The head of the 3 ← 0 band of ²⁷Al³⁷Cl⁺

For the ²Σ⁺ state of ²⁷Al³⁷Cl⁺, with electron spin ignored, let ρ = r/(2.03 Å) > 0 be the scaled bond length and z = 1 − 1/ρ. At rotational quantum number J, in cm⁻¹,

H_J = 0.2623(−d²/dρ² + J(J + 1)/ρ²) + V, V = 340500z² − 389000z³ − 873000z⁴ − 2952000z⁵ + 24000000z⁶.

The constant B = 0.2623 belongs to the reduced mass 15.597 u. V was fitted to CCSD(T)/def2-TZVPP energies from 1.82 to 2.39 Å (rms error 5 cm⁻¹ about its unrounded minimum) and made to keep a single well outside that range; the rounded numbers define H_J.

Its eigenvalues are E(v, J), v = 0, 1, …. The R branch has lines R(J) = E(3, J + 1) − E(0, J). Find a J at which they stop rising and turn back, and prove it. All claims are about this model, not about experiment.

Bounds, including derived ones, are rounded outwards (lower ones down, upper ones up). Widths come from the rounded bounds, not all of which are printed.

An uncertified grid solution has rotational constants B₀ = 0.261550 and B₃ = 0.256821. With m = J + 1 the lines are then near 1753.03 + 0.518371m − 0.004729m², highest at J ≈ 53.8. The centrifugal term −4Dm³, with D = 0.2623²/340500 = 2.02×10⁻⁷, moves this to 53.1, and the grid's own lines peak at J = 53. A proof needs opposite signs for

R(53) − R(52) = E(3, 54) − E(3, 53) − E(0, 53) + E(0, 52),
R(54) − R(53) = E(3, 55) − E(3, 54) − E(0, 54) + E(0, 53).

Upper bounds alone decide neither. Sharp lower bounds up to v = 3 need a rough one on v = 4. Sturm's theorem gives V ≥ 240000(z − 0.0022)² − 4 on z < 1. This Kratzer potential has the exact levels 240000·0.9978²·(1 − g/n²) − 4, with g = 240000/0.2623 = 914982.844 and n = v + ½ + √(g + (J + ½)²). Hence E(4, 52) ≥ 2936 (n = 962.487001), E(4, 53) ≥ 2963.1 (n = 962.542324), E(4, 54) ≥ 2990.7 (n = 962.598687) and E(4, 55) ≥ 3018.9 (n = 962.656091).

At J = 54, the 4 functions ρ^(1116.2 + k) exp(−1106ρ), k = 0, 1, 2, 3, have Ritz values θ = 1072.8647, 1659.5691, 2239.5489, 2812.9156, rounded up. The residuals (H − θᵢ)φᵢ of the Ritz vectors have the Gram matrix

G ≈ [8.283906, −56.10353, 5.153633, 4.411159; −56.10353, 385.7889, −100.0417, 35.36266; 5.153633, −100.0417, 968.7099, −195.3968; 4.411159, 35.36266, −195.3968, 1933.874].

The distances to 2990.7 are d = 1917.835, 1331.131, 751.1511, 177.7845. Lehmann's lower bounds are the eigenvalues of the matrix form of Temple's formula,

θᵢδᵢⱼ − Gᵢⱼ/√(dᵢdⱼ) ≈ [1072.8604, 0.0351, −0.0043, −0.0076; 0.0351, 1659.2792, 0.1000, −0.0727; −0.0043, 0.1000, 2238.2592, 0.5347; −0.0076, −0.0727, 0.5347, 2802.0379],

namely E(0, 54) ≥ 1072.8603, E(1, 54) ≥ 1659.2791, E(2, 54) ≥ 2238.2587 and E(3, 54) ≥ 2802.0384.

The table's first two rows take their upper bounds from ρ^1116.2 to ρ^1119.2, times exp(−1106ρ), and each later row adds one power at either end. Widths of enclosures are relative to 2B = 0.5246, the spacing of lines near the band's origin. Bounds that are not printed are kept to 7 decimals. Lehmann's times leave out optimizing the Kratzer potential and the exponents.

lower bounds | width of E(0, 54) | width of E(3, 54) | R(53) − R(52) | R(54) − R(53) | time
Kratzer | 10500% | 59700% | [−369, 369] | [−369, 369] | 300 ms
Lehmann, 4 functions | 0.84% | 2070% | [−11, 11] | [−11, 11] | 30 ms
Lehmann, 6 functions | 0.0030% | 2020% | [−11, 11] | [−11, 11] | 30 ms
Lehmann, 8 functions | 1.9×10⁻⁵% | 4.3% | [−0.022, 0.024] | [−0.033, 0.014] | 30 ms
Lehmann, 10 functions | 1.9×10⁻⁵% | 0.38% | [−0.0011, 0.0028] | [−0.0112, −0.0071] | 40 ms
Lehmann, 12 functions | 1.9×10⁻⁵% | 0.0044% | [0.000872, 0.000918] | [−0.009114, −0.009065] | 50 ms
Lehmann, 14 functions | 1.9×10⁻⁵% | 0.00021% | [0.0008946, 0.0008969] | [−0.0090903, −0.0090879] | 70 ms

Both signs are first decided with 12 functions. The last row gives

J | E(0, J) | E(3, J + 1) | R(J)
52 | [1017.1387865, 1017.1387866] | [2784.1801033, 2784.1801043] | [1767.0413167, 1767.0413178]
53 | [1044.7419148, 1044.7419149] | [2811.7841273, 2811.7841284] | [1767.0422124, 1767.0422136]
54 | [1072.8611506, 1072.8611507] | [2839.8942740, 2839.8942751] | [1767.0331233, 1767.0331245]

So the R branch of ²⁷Al³⁷Cl⁺ turns back at J = 53, about 14.0 cm⁻¹ above the band's origin. The rigid estimate 53.8 is 1 line too late, and the corrected one, 53.1, names the right line.

Gaps and ratios use the printed bounds unless stated. Intermediate decimals and uncertified values are each rounded from full precision, but the formula for the lines and both estimates of J use the printed constants.